Ising model on the hyperkagome lattice, with J₁, J₂, J₂′ and J₂″

The infinite hyperkagome lattice has sites (1,−1,−1), (2,0,−1), (−1,1,−1), (1,0,0), (0,1,0), (−1,2,0), (−1,−1,1), (0,0,1), (2,2,1), (0,−1,2), (2,1,2), (1,2,2), repeated with periods (4,0,0), (0,4,0) and (0,0,4), with metric R² = x² + y² + z². Each site has a spin σ = ±1, and H = Σ J σᵢσⱼ, counting each pair once, with couplings labelled by symmetry class.

class | R² | example | pairs per site
1 | 2 | (1,0,0) to (0,1,0) | 2
2 | 6 | (2,0,−1) to (0,1,0) | 2
2′ | 6 | (1,0,0) to (−1,−1,1) | 1
2″ | 6 | (0,1,0) to (2,2,1) | 1

Bound the ground-state energy per site, E₀, for (J₁, J₂, J₂′, J₂″) = (3, 2, 1, 3), (−12, 4, 11, −1), (−2, 1, 1, −1), (8, −2, 3, −3) and (3, 1, −1, −1).

With spatial averages C = ⟨σᵢσⱼ⟩, the energy per site is E = 2J₁C₁ + 2J₂C₂ + J₂′C₂′ + J₂″C₂″. An inequality that holds in every state of a small cluster can be averaged over all the cluster's symmetry images. That makes it a linear constraint on these moments in any configuration, periodic or not. Below, a, b, c, … are the values on a cluster's sites, in order, and brackets give the classes of their pairs. Each step adds a constraint that the last optimum violates, and minimizes E again. The steps were picked from a wider search, with the final certificate known.

For (3, 2, 1, 3), E = 6C₁ + 4C₂ + C₂′ + 3C₂″. Term by term, E ≥ −14 at the moments (C₁, C₂, C₂′, C₂″) = (−1, −1, −1, −1).
On the triangle a (2,0,−1), b (1,0,0), c (0,1,0) [ab, bc in class 1; ac in 2], ⟨(a+b+c)²⟩ = 3 + 4C₁ + 2C₂ ≥ 1, as the sum is odd, so L₁ = 1 + 2C₁ + C₂ ≥ 0. It was −2 at the last optimum; now linear programming gives E ≥ −8 at (0, −1, −1, −1).
On the equilateral triangle a (1,0,0), b (3,−1,1), c (2,1,2) [all pairs in class 2″], (a+b+c)² ≥ 1 gives L₂ = 1 + 3C₂″ ≥ 0. It was −2; now E ≥ −6 at (0, −1, −1, −1/3).
On (1,0,0), (0,1,0), (−1,−1,1) [ab in 1; bc in 2; ac in 2′], (a+b+c)² ≥ 1 gives L₃ = 1 + C₁ + C₂ + C₂′ ≥ 0. It was −1; now E ≥ −5 at (0, −1, 0, −1/3).
On the rhombus a (2,2,1), b (4,1,0), c (2,0,−1), d (0,1,0) [bc, cd in 2; ab in 2′; da in 2″], one of a = b, b ≠ c, c ≠ d, d ≠ a must fail. Their failure rates obey (1 − C₂′)/2 + 2(1 + C₂)/2 + (1 + C₂″)/2 ≥ 1, or L₄ = 2 + 2C₂ − C₂′ + C₂″ ≥ 0. It was −1/3; now E ≥ −74/15 at (−1/15, −13/15, −1/15, −1/3).
The certificate is E + 74/15 = (12/5)L₁ + (14/15)L₂ + (6/5)L₃ + (1/5)L₄, in which no term is negative. From above, a search of periodic cells suggests σ = −1 only at (0,1,−8), (3,2,−8), (2,1,−6), (1,2,−6), (0,3,−6), (3,1,−5), (0,1,−4), (0,0,−3), (2,1,−2), (1,2,−2), (0,3,−2), (1,0,0), (0,1,0), (0,0,1), (2,2,1), (2,1,2), (1,2,2), (1,0,4), (0,1,4), (3,2,4), (2,2,5), (1,2,6), (1,3,7), (1,0,8), (0,1,8), (3,2,8), (1,2,10), (0,3,10), (3,1,11), (1,3,11), with periods (4,0,0), (0,4,0), (0,0,20) (60-site cell). Per cell 64 of 120, 112 of 120, 32 of 60 and 40 of 60 pairs are antiparallel, which matches the optimum, so E₀ = −74/15.
Relative to the ordering energy (a uniformly random configuration’s energy minus this one’s), 74/15, the gap went 184%, 62%, 22%, 1.4%, 0, and dropping one constraint reopens it to 76% (L₁), 38% (L₂), 22% (L₃) or 1.4% (L₄). For general couplings the multipliers are (6J₁ − 2J₂ − 2J₂′)/5 on L₁, (2J₁ − 4J₂ + J₂′ + 5J₂″)/15 on L₂, (4J₂ + 4J₂′ − 2J₁)/5 on L₃ and (4J₂ − 2J₁ − J₂′)/5 on L₄. Varying J₂″ alone, the proof holds for J₂″ ≥ 1/5. Below 1/5 the structure is beaten by σ = −1 only at (0,1,0), (3,2,0), (1,2,2), (0,3,2), (3,1,3), (1,3,3), with periods (4,0,0), (0,4,0), (0,0,4) (12-site cell), with moments (0, −1, 0, 0).

For (−12, 4, 11, −1), E = −24C₁ + 8C₂ + 11C₂′ − C₂″. With L₁ to L₄, E ≥ −44 at (1, −1, −1, 1).
On (1,−1,−1), (1,0,0), (0,1,0) [ab, bc in 1; ac in 2′], (a−b+c)² ≥ 1 gives L₅ = 1 − 2C₁ + C₂′ ≥ 0. It was −2; now E ≥ −22 at (1, −1, 1, 1).
On the sites of L₁, (a−b+c)² ≥ 1 gives L₆ = 1 − 2C₁ + C₂ ≥ 0. It was −2; now E ≥ −86/5 at (1/5, −3/5, −3/5, 1).
On the rhombus a (2,2,1), b (0,1,0), c (2,0,−1), d (4,1,0) [bc, cd in 2; da in 2′; ab in 2″], one of a = b, b ≠ c, c ≠ d, d ≠ a must fail. Their failure rates obey (1 − C₂″)/2 + 2(1 + C₂)/2 + (1 + C₂′)/2 ≥ 1, or L₇ = 2 + 2C₂ + C₂′ − C₂″ ≥ 0. It was −4/5; now E ≥ −82/5 at (1/5, −3/5, −3/5, 1/5).
The certificate is E + 82/5 = (8/5)L₃ + (42/5)L₅ + (22/5)L₆ + L₇. Take σ = −1 only at (1,−1,−5), (2,0,−5), (3,1,−5), (1,3,−5), (1,−2,−2), (1,−1,−1), (2,0,−1), (3,−2,0), (7,−2,0), (1,0,0), (5,0,0), (0,1,0), (−5,2,0), (7,2,0), (1,4,0), (5,4,0), (0,5,0), (4,5,0), (2,−2,1), (6,−2,1), (−5,−1,1), (7,−1,1), (0,0,1), (2,2,1), (6,2,1), (−5,3,1), (7,3,1), (0,4,1), (4,4,1), (1,−2,2), (0,−1,2), (−2,1,2), (2,1,2), (1,2,2), (0,3,2), (−2,5,2), (2,5,2), (−6,0,3), (−5,1,3), (−1,1,3), (−2,4,3), (−1,5,3), (0,1,4), (0,0,5), (0,−1,6), (1,2,6), (0,3,6), (1,3,7), with periods (4,0,4), (0,8,0), (8,4,−8) (96-site cell). Per cell 72 of 192, 144 of 192, 72 of 96 and 32 of 96 pairs are antiparallel, and the moments are (1/4, −1/2, −1/2, 1/3), so −82/5 ≤ E₀ ≤ −95/6. The gap, (8/5)·(1/4) + 1/6 = 17/30, comes from L₃ = 1/4 and L₇ = 1/6. The search did not close it.
Relative to the ordering energy, 95/6, the gap went 178%, 39%, 8.6%, 3.6%, and dropping one constraint widens it to 8.1% (L₃), 77% (L₅), 39% (L₆) or 8.6% (L₇). The simpler choice of σ = −1 only at (2,0,−1), (3,−2,0), (1,0,0), (2,−2,1), (3,−1,1), (0,0,1), (2,1,2), (1,2,2), (0,3,2), (3,1,3), (1,3,3), (0,1,4), with periods (4,0,0), (0,4,4), (0,4,−4) (24-site cell) has moments (1/3, −1/3, −1/3, 1), so the certificate's nonzero term is L₃ = 2/3, and it lies (8/5)·(2/3) = 16/15 above the lower bound.

For (−2, 1, 1, −1), E = −4C₁ + 2C₂ + C₂′ − C₂″. With L₁ to L₇, E ≥ −10/3 at (1/3, −1/3, −1/3, 1).
The certificate is E + 10/3 = (2/3)L₅ + (4/3)L₆ + (1/3)L₇ + (2/3)(1 − C₂″). Take σ = −1 only at (2,0,−1), (3,−2,0), (1,0,0), (2,−2,1), (3,−1,1), (0,0,1), (2,1,2), (1,2,2), (0,3,2), (3,1,3), (1,3,3), (0,1,4), with periods (4,0,0), (0,4,4), (0,4,−4) (24-site cell). Per cell 16 of 48, 32 of 48, 16 of 24 and 0 of 24 pairs are antiparallel, which matches the optimum, so E₀ = −10/3.
Relative to the ordering energy, 10/3, dropping one constraint reopens the gap to 20% (L₅), 80% (L₆) or 8.0% (L₇). For general couplings the multipliers are (2J₂′ − J₁ − 2J₂)/3 on L₅, (2J₂ − 2J₁ − 2J₂′)/3 on L₆, (J₁ + 2J₂ + J₂′)/3 on L₇ and (−J₁ − 2J₂ − J₂′ − 3J₂″)/3 on (1 − C₂″). Varying J₂ alone, the proof holds for 1/2 ≤ J₂ ≤ 2. Below 1/2 the structure is beaten by σ = +1 everywhere, with moments (1, 1, 1, 1). Above 2 it is beaten by σ = −1 only at (0,1,0), (3,2,0), (1,2,2), (0,3,2), (3,1,3), (1,3,3), with periods (4,0,0), (0,4,0), (0,0,4) (12-site cell), with moments (0, −1, 0, 0).

For (8, −2, 3, −3), E = 16C₁ − 4C₂ + 3C₂′ − 3C₂″. With L₁ to L₇, E ≥ −26 at (−1, 1, −1, 1).
On (1,0,0), (0,1,0), (0,0,1) [all pairs in class 1], (a+b+c)² ≥ 1 gives L₈ = 1 + 3C₁ ≥ 0. It was −2; now E ≥ −46/3 at (−1/3, 1, −1, 1).
On the sites of L₅, (a+b+c)² ≥ 1 gives L₉ = 1 + 2C₁ + C₂′ ≥ 0. It was −2/3; now E ≥ −40/3 at (−1/3, 1, −1/3, 1).
On the tetrahedron a (0,0,1), b (−1,−2,0), c (−2,0,−1), d (0,1,0) [da in 1; ab, cd in 2; bc in 2″], one of a = b, b = c, c = d, d ≠ a must fail. Their failure rates obey 2(1 − C₂)/2 + (1 − C₂″)/2 + (1 + C₁)/2 ≥ 1, or L₁₀ = 2 + C₁ − 2C₂ − C₂″ ≥ 0. It was −4/3; now E ≥ −32/3 at (−1/3, 1/3, −1/3, 1).
The certificate is E + 32/3 = (8/3)L₈ + 3L₉ + 2L₁₀ + (1 − C₂″). Take σ = −1 only at (2,1,−2), (3,2,0), (2,−2,1), (0,0,1), (3,3,1), (0,−1,2), (1,2,2), (2,0,3), (3,1,3), (1,3,3), (1,0,4), (0,1,4), with periods (4,0,0), (0,4,4), (0,4,−4) (24-site cell). Per cell 32 of 48, 16 of 48, 16 of 24 and 0 of 24 pairs are antiparallel, which matches the optimum, so E₀ = −32/3.
Relative to the ordering energy, 32/3, the gap went 144%, 44%, 25%, 0, and dropping one constraint reopens it to 28% (L₈), 19% (L₉) or 25% (L₁₀). As C₂ = 1/3 + (1/6)L₈ − (1/2)L₁₀ + (1/2)(1 − C₂″), any configuration within ε of E₀ has 1/3 − (1/4)ε ≤ C₂ ≤ 1/3 + (1/2)ε.

For (3, 1, −1, −1), E = 6C₁ + 2C₂ − C₂′ − C₂″. With L₁ to L₁₀, E ≥ −14/3 at (−1/3, −1/3, 1, 1).
The certificate is E + 14/3 = 2L₁ + (2/3)L₈ + (1 − C₂′) + (1 − C₂″). Take σ = −1 only where x + 2y ≡ 0, 1 mod 4 (12-site cell). Per cell 16 of 24, 16 of 24, 0 of 12 and 0 of 12 pairs are antiparallel, which matches the optimum, so E₀ = −14/3.
Relative to the ordering energy, 14/3, dropping one constraint reopens the gap to 29% (L₁) or 11% (L₈). For general couplings the multipliers are 2J₂ on L₁, (2J₁ − 4J₂)/3 on L₈, −J₂′ on (1 − C₂′) and −J₂″ on (1 − C₂″). Varying J₂ alone, the proof holds for 0 ≤ J₂ ≤ 3/2.

The searches whose results were kept took 0.9 s.